A two-dimensional donor in a magnetic field, with a flux line: moment bounds

In effective atomic units H = ½(p + A)² − 1/r in the continuum plane, with A_φ = r + (1/3)/r and no spin. Enclose E, the lowest level that goes as e^(imφ) with m = −2 and vanishes at the origin.

Bounds are rounded outwards (lower ones down, upper ones up). Gaps and percentages come from the printed numbers.

The radial potential is (25/18)/r² − 1/r − 5/3 + ½r². Without the charge, the lowest radial function is g = r^(5/3) exp(−½r²), at 1. Write E = 1 − b. Then b > 0, and dropping the r² term gives b ≤ 1406/507.

The true radial function ψ is positive, so μⱼ = ∫rʲgψ dr are moments of a positive measure. Testing the equation against rʲg gives (b + j)μⱼ₊₁ = μⱼ + ½j(j + 10/3)μⱼ₋₁. From μ₀ = 1,
  μ₁ = 1/b
  μ₂ = (μ₁ + (13/6)μ₀)/(b + 1) = (6 + 13b)/[6b(1 + b)]
  μ₃ = (μ₂ + (16/3)μ₁)/(b + 2) = (38 + 45b)/[6b(1 + b)(2 + b)]
  μ₄ = (μ₃ + (19/2)μ₂)/(b + 3) = (304 + 698b + 247b²)/[12b(1 + b)(2 + b)(3 + b)]
  μ₅ = (μ₄ + (44/3)μ₃)/(b + 4) = (10944 + 17318b + 4701b²)/[36b(1 + b)(2 + b)(3 + b)(4 + b)]
  μ₆ = (μ₅ + (125/6)μ₄)/(b + 5) = (173888 + 421636b + 220152b² + 30875b³)/[72b(1 + b)(2 + b)(3 + b)(4 + b)(5 + b)]

So every Hankel determinant of the moments is positive. Each is cleared of positive factors here, and solved within the interval left so far.
  μ₀μ₂ − μ₁²: −6 + 13b² > 0, so b ≥ 0.67936.
  μ₁μ₃ − μ₂²: 156 + 150b − 224b² − 169b³ > 0, so b ≤ 0.87901.
  3×3, from μ₀ to μ₄: 1440 − 1368b − 12828b² − 6600b³ + 16330b⁴ + 16285b⁵ + 3718b⁶ > 0, so b ≥ 0.74594.
  3×3, from μ₁ to μ₅: 859104 + 3299040b + 3535896b² − 2139000b³ − 7629556b⁴ − 6151366b⁵ − 2030389b⁶ − 238290b⁷ > 0, so b ≤ 0.75720.
  4×4, from μ₀ to μ₆: 846408960 + 5053556736b + 8272487232b² − 6081103296b³ − 33143349600b⁴ − 31859197632b⁵ + 7369339144b⁶ + 38390471800b⁷ + 34339005536b⁸ + 15699144868b⁹ + 4033534379b¹⁰ + 551820256b¹¹ + 31223764b¹² > 0, so b ≥ 0.75135.

To illustrate, take b a little off the final result. At b = 0.74, μ₁ to μ₄ are 1.35135, 2.02185, 3.36827 and 6.03632, and the matrix from μ₀ has pivots 1.00, 0.196 and −0.12. At b = 0.76, μ₁ to μ₅ are 1.31579, 1.97867, 3.25950, 5.86618 and 11.2757, and the matrix from μ₁ has pivots 1.32, 0.284 and −0.075. So both are excluded.

Exact root isolation continues this, with abs(b) taken at the last upper bound:
last moment | degree in b | b ≥ | b ≤ | gap/abs(b) | seconds
μ₂ | 2 | 0.6 | 2.8 | 2.9 | <0.001
μ₃ | 3 | 0.67 | 0.88 | 0.28 | <0.001
μ₄ | 6 | 0.74 | 0.88 | 0.19 | 0.002
μ₅ | 7 | 0.745 | 0.758 | 0.017 | 0.003
μ₆ | 12 | 0.7513 | 0.7572 | 0.0078 | 0.005
μ₇ | 14 | 0.75135 | 0.75212 | 0.0010 | 0.007
μ₈ | 20 | 0.75176 | 0.75212 | 4.8e-4 | 0.01
μ₉ | 22 | 0.751766 | 0.751820 | 7.2e-5 | 0.02
μ₁₀ | 30 | 0.751797 | 0.751820 | 3.1e-5 | 0.05
μ₁₁ | 33 | 0.7517972 | 0.7518011 | 5.2e-6 | 0.05
μ₁₂ | 42 | 0.7517995 | 0.7518011 | 2.1e-6 | 0.1
μ₁₃ | 45 | 0.75179950 | 0.75179979 | 3.9e-7 | 0.1
So 0.24820021 ≤ E ≤ 0.24820050. First-order theory gives b ≈ Γ(13/6)/Γ(8/3) ≈ 0.7194, which understates the binding by 4.3%.